Intermediate Hamiltonians for a charge with two screening lengths

In the continuum in three dimensions, H = −½∇² + V(r) in atomic units, with V(r) = −(12e^(−r) + 2e^(−10r))/r. Bound the lowest level E with ℓ = 0 and with ℓ = 1, by splitting off a solvable Coulomb Hamiltonian H₀ and projecting the rest on N functions. Errors, in brackets, are relative to the binding energy.

Bounds are rounded outwards (lower ones down, upper ones up), and the Sturmians' κ and Z in the safe direction. Errors come from the printed numbers.

Write H = H₀ + W with W > 0. By Cauchy–Schwarz, W ≥ Σ|i⟩(B⁻¹)ᵢⱼ⟨j| for any N functions, where Bᵢⱼ = ⟨i|1/W|j⟩. Bazley takes H₀'s lowest eigenstates, so the levels are bounded below by those of an N×N matrix, but capped at the first level of H₀ that is left out. Ritz's upper bound uses ⟨i|W|j⟩ in place of B⁻¹. Integrals and eigenvalues are enclosed in interval arithmetic, and errors are measured from the middle of a validated node count's interval. The tables give that matrix's lowest eigenvalue, the cap, and the resulting bounds.

For ℓ = 0, −73.906080 < E < −73.906079, and the next level is between −9.733 and −9.732. The base potential −14/r leaves W = 2(7 − 6e^(−r) − e^(−10r))/r. H₀'s levels begin −98, −24.5 and −98/9, and its first two reduced radial functions are r e^(−14r) and (1 − 7r)r e^(−7r). In the first, ⟨1/W⟩ ≈ 0.0421255, whose inverse 23.7386 replaces ⟨W⟩ = 7342356/303601 ≈ 24.1842. For N = 2, with normalized functions, B ≈ [[0.0421255, −0.00368758], [−0.00368758, 0.0686630]] and B⁻¹ ≈ [[23.8507, 1.28091], [1.28091, 14.6327]].
N | matrix's lowest | cap | lower | Ritz | lower, next level
1 | −74.261 | −24.5 | −74.27 (0.49%) | −73.815 (0.12%) | −24.5 (152%)
2 | −74.175 | −98/9 | −74.18 (0.37%) | −73.857 (0.066%) | −10.89 (12%)
3 | −74.155 | −49/8 | −74.16 (0.34%) | −73.865 (0.056%) | −9.87 (1.4%)
4 | −74.147 | −3.92 | −74.15 (0.33%) | −73.868 (0.052%) | −9.86 (1.3%)
6 | −74.141 | −2 | −74.15 (0.33%) | −73.870 (0.049%) | −9.85 (1.2%)

Bound Coulomb states are not complete, but the Sturmians Sₙ, which are r e^(−κr) times Laguerre polynomials orthonormal in the weight 1/r, are. With a base −Z/r, they make H₀ + ½κ² diagonal, with entries κ(n + 1) − Z for n = 0, 1, …. Projecting W on Sₙ/r then proves E ≥ −½κ² if that diagonal plus B⁻¹ is positive, and no omitted entry is negative. Any Z ≥ 14 keeps W positive, and Z is taken about as large as the omitted entries allow. The Ritz column uses its own κ, at which −½κ² is its result. For N = 1, κ = 12.1642 and Z = 24 give the entries −11.8358 and 0.3284, and B⁻¹ ≈ 11.835877 lifts the first to 0.000077. For N = 2, κ = 12.15802 and Z = 36 give the entries −23.84198, −11.68396 and 0.47406. Then B ≈ [[0.04187572032, 0.001747288169], [0.001747288169, 0.04008107541]], and the sum [[0.08172292, −1.042926], [−1.042926, 13.31094]] has determinant 0.00011.
N | κ | Z | lower | Sturmian Ritz | time
1 | 12.1642 | 24 | −73.984 (0.11%) | −72.7 (1.6%) | 70 ms
2 | 12.15802 | 36 | −73.9088 (0.0037%) | −73.859 (0.064%) | 0.2 s
3 | 12.157816 | 48 | −73.90625 (0.00023%) | −73.9028 (0.0044%) | 0.3 s
From below, one Sturmian beats the best result with six bound states.

For ℓ = 1, −8.692835 < E < −8.692834, and the next level is between −0.8502 and −0.8501. With the base −14/r, H₀'s levels begin −24.5, −98/9 and −49/8, and its first two reduced radial functions are r²e^(−7r) and (1 − 7r/3)r²e^(−14r/3). In the first, ⟨1/W⟩ ≈ 0.0634431, whose inverse 15.7622 replaces ⟨W⟩ = 211486793/12960000 ≈ 16.3184. For N = 2, with normalized functions, B ≈ [[0.0634431, −0.00878546], [−0.00878546, 0.0973215]] and B⁻¹ ≈ [[15.9617, 1.44090], [1.44090, 10.4053]].
N | matrix's lowest | cap | lower | Ritz | lower, next level
1 | −8.7378 | −98/9 | −10.89 (25%) | −8.18 (5.9%) | −10.9 (1180%)
2 | −8.7883 | −49/8 | −8.789 (1.1%) | −8.58 (1.3%) | −6.13 (621%)
3 | −8.7825 | −3.92 | −8.783 (1.0%) | −8.615 (0.90%) | −3.92 (361%)
4 | −8.7789 | −49/18 | −8.779 (0.99%) | −8.627 (0.76%) | −2.73 (221%)
6 | −8.7755 | −49/32 | −8.776 (0.96%) | −8.636 (0.65%) | −1.532 (80%)
The cap sets the lower bound on E at N = 1.

With Sturmians, the entries are κ(n + 2) − Z. For N = 1, κ = 4.67 and Z = 14 give the entries −4.66 and 0.01, and B⁻¹ ≈ 5.32823 lifts the first to 0.67. For N = 2, κ = 4.183 and Z = 16.7 give the entries −8.334, −4.151 and 0.032. Then B ≈ [[0.11618803, 0.022304160], [0.022304160, 0.10931581]], and the sum [[0.623586, −1.82765], [−1.82765, 5.36971]] has determinant 0.0082.
N | κ | Z | lower | Sturmian Ritz | time
1 | 4.67 | 14 | −10.91 (26%) | −6.44 (26%) | 0.1 s
2 | 4.183 | 16.7 | −8.749 (0.65%) | −8.33 (4.2%) | 0.2 s
3 | 4.1715 | 20.8 | −8.7008 (0.092%) | −8.623 (0.80%) | 0.4 s
4 | 4.16999 | 25 | −8.6945 (0.019%) | −8.677 (0.18%) | 0.5 s
6 | 4.169647 | 33 | −8.69298 (0.0017%) | −8.6915 (0.015%) | 1 s
From below, two Sturmians beat the best result with six bound states.